The low levels of He₂H₂⁵⁺ as a trapezoid

Nuclei 1,2 (charge 1) are at height z = 0, 1 from the z axis, at azimuths 0° and 180°; nuclei 3,4 (charge 2) are at height z = 2.4, 2 from the z axis, at azimuths 0° and 180°. They are held fixed. An electron in ℝ³, at distances r₁, …, r₄ from them, has H = −½Δ − 1/r₁ − 1/r₂ − 2/r₃ − 2/r₄ in atomic units. Which levels lie below −1.62, and in what order?

Bounds are rounded outwards (lower ones down, upper ones up). Gaps come from the printed bounds.

The point group C₂v makes the sites within {1,2} and {3,4} equivalent. Its 4 symmetry sectors are named here by a function that belongs to each, about the centroid, (s) being the invariant one. The second level of (s) is called 2(s). One s orbital on each of the 4 sites spans 2×(s) and 2×(x), and the 12 p orbitals span 4×(s), 4×(x), 2×(y) and 2×(xy).

The table gives the distances Rᵢⱼ and, from their unrounded values, the potential of the other charges Zⱼ and ⟨H⟩ (rounded up) in each nucleus's own 1s orbital.
site | to 1 | to 2 | to 3 | to 4 | Σ Zⱼ/Rᵢⱼ | 1s energy
1 | 0 | 2 | 2.6 | 3.84 | 1.79 | −2.24
3 | 2.6 | 3.84 | 0 | 4 | 1.14 | −3.14

By Birman–Schwinger, the levels below −(1.8)²/2 are as many as the eigenvalues above 1.8 of Σ ZᵢPᵢₙ/n, where Zᵢ is site i's charge and Pᵢₙ projects on its shell n of Sturmians (hydrogen orbitals with exponent 1.8) in the inner product of −½Δ + 1.62. Past shell N, replacing 1/n by 0 can only lower that count, and by 1/(N+1) only raise it. The larger count is finite once 6/(N+1) < 1.8, from N = 3 on. Interval arithmetic gives these numbers of levels in each sector, and of states in all:
N | (s) | (x) | (y) | others | states | time
2 | ≥1 | ≥1 | ≥0 | ≥0 | ≥2 | 6 ms
3 | 2–7 | 1–5 | 0–2 | 0–1 | 3–15 | 10 ms
4 | 2–5 | 1–4 | 0–1 | 0–1 | 3–11 | 20 ms
6 | 3 | 2 | 1 | 0 | 6 | 40 ms
So exactly 6 states, not counting spin, lie below −1.62.

Moving the exponent from 1.8 until a count changes encloses each level E.
level | N=4 (80 ms) | N=8 (0.3 s) | N=13 (2.3 s) | functions | last gap/(−E)
1(s) | [−3.95, −2.52] | [−3.31, −3.00] | [−3.208, −3.122] | 910 | 3%
2(s) | [−2.55, −1.97] | [−2.425, −2.364] | [−2.408, −2.391] | 910 | 0.7%
3(s) | [−2.0, −1.4] | [−1.841, −1.775] | [−1.820, −1.802] | 910 | 1%
1(x) | [−3.95, −2.33] | [−3.29, −2.97] | [−3.187, −3.094] | 910 | 3%
2(x) | [−2.21, −1.33] | [−1.974, −1.900] | [−1.952, −1.932] | 910 | 1%
1(y) | [−1.81, −1.51] | [−1.724, −1.712] | [−1.7213, −1.7196] | 728 | 0.1%
Of 11 pairs of levels in different sectors, these columns order 5, 10 and 10. N = 13 proves (1(s), 1(x), overlapping) < 2(s) < 2(x) < 3(s) < 1(y).

The counts are also what Lehmann's method needs. If (H−λ)(H+1.62) is negative on the span of m independent trial functions of a sector, the top m of its counted levels lie above λ. With Ritz's upper bounds, even-tempered s, p, d and f Gaussians of that symmetry give
1(s) in [−3.172212, −3.172152], 2(s) in [−2.40177, −2.40164] and 3(s) in [−1.8151, −1.8121] (214 functions, 4.1 s);
1(x) in [−3.148717, −3.148667] and 2(x) in [−1.94435, −1.94419] (214 functions, 4.1 s).
Taking the better of each pair of bounds, 1(s) < 1(x) < 2(s) < 2(x) < 3(s) < 1(y).

The first excitation, to 1(x), costs between 0.0234 and 0.0236.

With all lengths times 0.5, N = 13 gives 1(s) in [−4.696, −4.681], 1(x) in [−4.106, −4.078], 2(s) in [−3.349, −3.334], 2(x) in [−2.258, −2.245], 3(s) in [−2.2461, −2.2383] and 1(y) in [−2.55958, −2.55896]. So on the way 2(x) crosses 1(y) and 3(s) crosses 1(y).